Heat-bath dynamics of sequences of 4 letters with forbidden neighbours

Each site of an infinite chain holds one of a, b, c, d. There may be no string bd, ca, cc, da, db or dd. All allowed configurations have equal weight. At rate 1 each site is redrawn given all the others. Bound the generator's gap Δ in equilibrium.

All bounds are rounded outwards (lower ones down, upper ones up). The percentage width comes from the printed bounds, as does the percentage after “at least”, which is rounded down.

Minus the generator is H = Σhᵢ, with projectors hᵢ = 1 − (conditional average over site i). In each context, with a dot for that site, the odds of a:b:c:d are
1:1:0:0 in a·a b·a b·c
1:1:1:0 in a·b b·b
1:1:0:1 in a·c
1:0:1:0 in a·d b·d
0:1:0:1 in c·c
Elsewhere its value is forced.
The moves connect all fillings of 4 or more sites, so only constants are invariant.

H² is H plus anticommutators, and only nearby ones can be negative. They obey {hᵢ,hⱼ} ≥ −c(hᵢ + hⱼ), with c the largest canonical correlation below 1 between the two sites, given the rest. The leading cases, one for each nonzero value:
context | joint weights | c²
a··a | [[1,1,0,0], [1,1,0,0], [0,1,0,0], [0,0,0,0]] | 1/6
a··b | [[1,1,1,0], [1,1,1,0], [0,1,0,0], [0,0,1,0]] | (9x − 1)(3x − 1) = 0, x = 1/3
a··c | [[1,1,0,1], [1,1,0,0], [0,1,0,1], [0,0,0,0]] | (36x − 1)(4x − 1) = 0, x = 1/4
b··b | [[1,1,1,0], [1,1,1,0], [0,1,0,0], [0,0,0,0]] | 2/9
So c ≤ 0.578: H² ≥ (1 − 2c)H has coefficient −0.156 and fails.

The transfer matrix on a, b, c, d is [[1,1,1,1], [1,1,1,0], [0,1,0,1], [0,0,1,0]]. From x⁴ − 2x³ − 2x² + 2x − 1 = 0 its top eigenvalue is 2.539, with left vector (1, 1.539, 1.367, 0.9325) and right (1, 0.9325, 0.4348, 0.1713). Unrounded, these give P(aa) = 0.124, P(ab) = 0.115, P(ac) = 0.054, P(ad) = 0.021, P(ba) = 0.190, P(bb) = 0.177, P(bc) = 0.083, P(cb) = 0.157, P(cd) = 0.029, P(dc) = 0.050.

Upper bounds. A test function Σₓe^(ikx)uₓ gives Δ ≤ f/S, its Dirichlet form over its variance, per site. Below, [w] is 1 where the string w occurs and 0 elsewhere. For u = [c] − [d] at k = π, f sums probability × rate × |change|² over one direction of each move that contributes: a(c→a)b 0.0454 × 1/3 × 1; a(c→a)d 0.00833 × 1/2 × 1; a(c→b)b 0.0454 × 1/3 × 1; a(d→a) 0.0212 × 1/3 × 1; a(d→b) 0.0212 × 1/3 × 1; b(c→a)b 0.0698 × 1/3 × 1; b(c→a)d 0.0128 × 1/2 × 1; b(c→b)b 0.0698 × 1/3 × 1; c(d→b) 0.0289 × 1/2 × 1. S is the Fourier sum of the covariances at all distances, and both come from unrounded values. The best few distinct bounds from each length of string, with k the best multiple of π/2 or π/3 for each u:
u | mean | covariance at distance 0, 1, … | k | S | f | Δ ≤
[c] | 0.186 | 0.152, −0.0348, 0.0231 | π | 0.3143 | 0.08737 | 0.278
[d] | 0.0501 | 0.0476, −0.00251, 0.00526 | π | 0.0728 | 0.0286 | 0.393
[b] − [c] | 0.263 | 0.567, −0.132, 0.0707 | π | 1.134 | 0.3476 | 0.307
[c] − [d] | 0.136 | 0.218, −0.0976, 0.0470 | π | 0.606 | 0.116 | 0.192
[cb] | 0.157 | 0.133, −0.0248, −0.000367 | π | 0.200 | 0.0913 | 0.457
[dc] | 0.0501 | 0.0476, −0.00251, 0.00526 | π | 0.0728 | 0.0286 | 0.393
Optimizing u on 2, 3, 4, 5 sites (6, 15, 38, 97 parameters, 0.04 s) gives Δ ≤ 0.1621, 0.1560, 0.1553, 0.1552 at k = π.

Lower bounds. Let εₘ be the least nonzero level of m consecutive terms with the worst fixed boundary. Terms more than 1 apart commute, so their products are ≥ 0, and ‖h‖ ≤ 1. Squaring the block and adding its translates, as Knabe did, then gives Δ ≥ (mεₘ − 1)/(m − 1). Gosset and Mozgunov's weights j(m + 1 − j) on the terms give (28/27)(ε₆ − 3/28) at m = 6. A semidefinite program also finds a γ for which H² − γH splits into positive m-term pieces and positive distant products, so Δ ≥ γ.
m | largest matrix | εₘ ≥ | that boundary | Knabe | Gosset–Mozgunov | unknowns in the program | γ | seconds
2 | 8 | 0.4226 | a…b | none | none | 15 | 0.00177 | 0.04
3 | 20 | 0.2546 | c…b | none | none | 139 | 0.125 | 0.1
4 | 51 | 0.2152 | c…c | none | 0.0180 | 1006 | 0.1482 | 0.6
5 | 129 | 0.2127 | a…b | 0.0158 | 0.0763 | 6772 | 0.1526 | 82
6 | 328 | 0.1988 | a…b | 0.0385 | 0.0950 | – | not run | 0.3

So 0.1526 ≤ Δ ≤ 0.1552, a width of 1.7% of the upper bound. The level ε₆ exceeds Δ by at least 28%.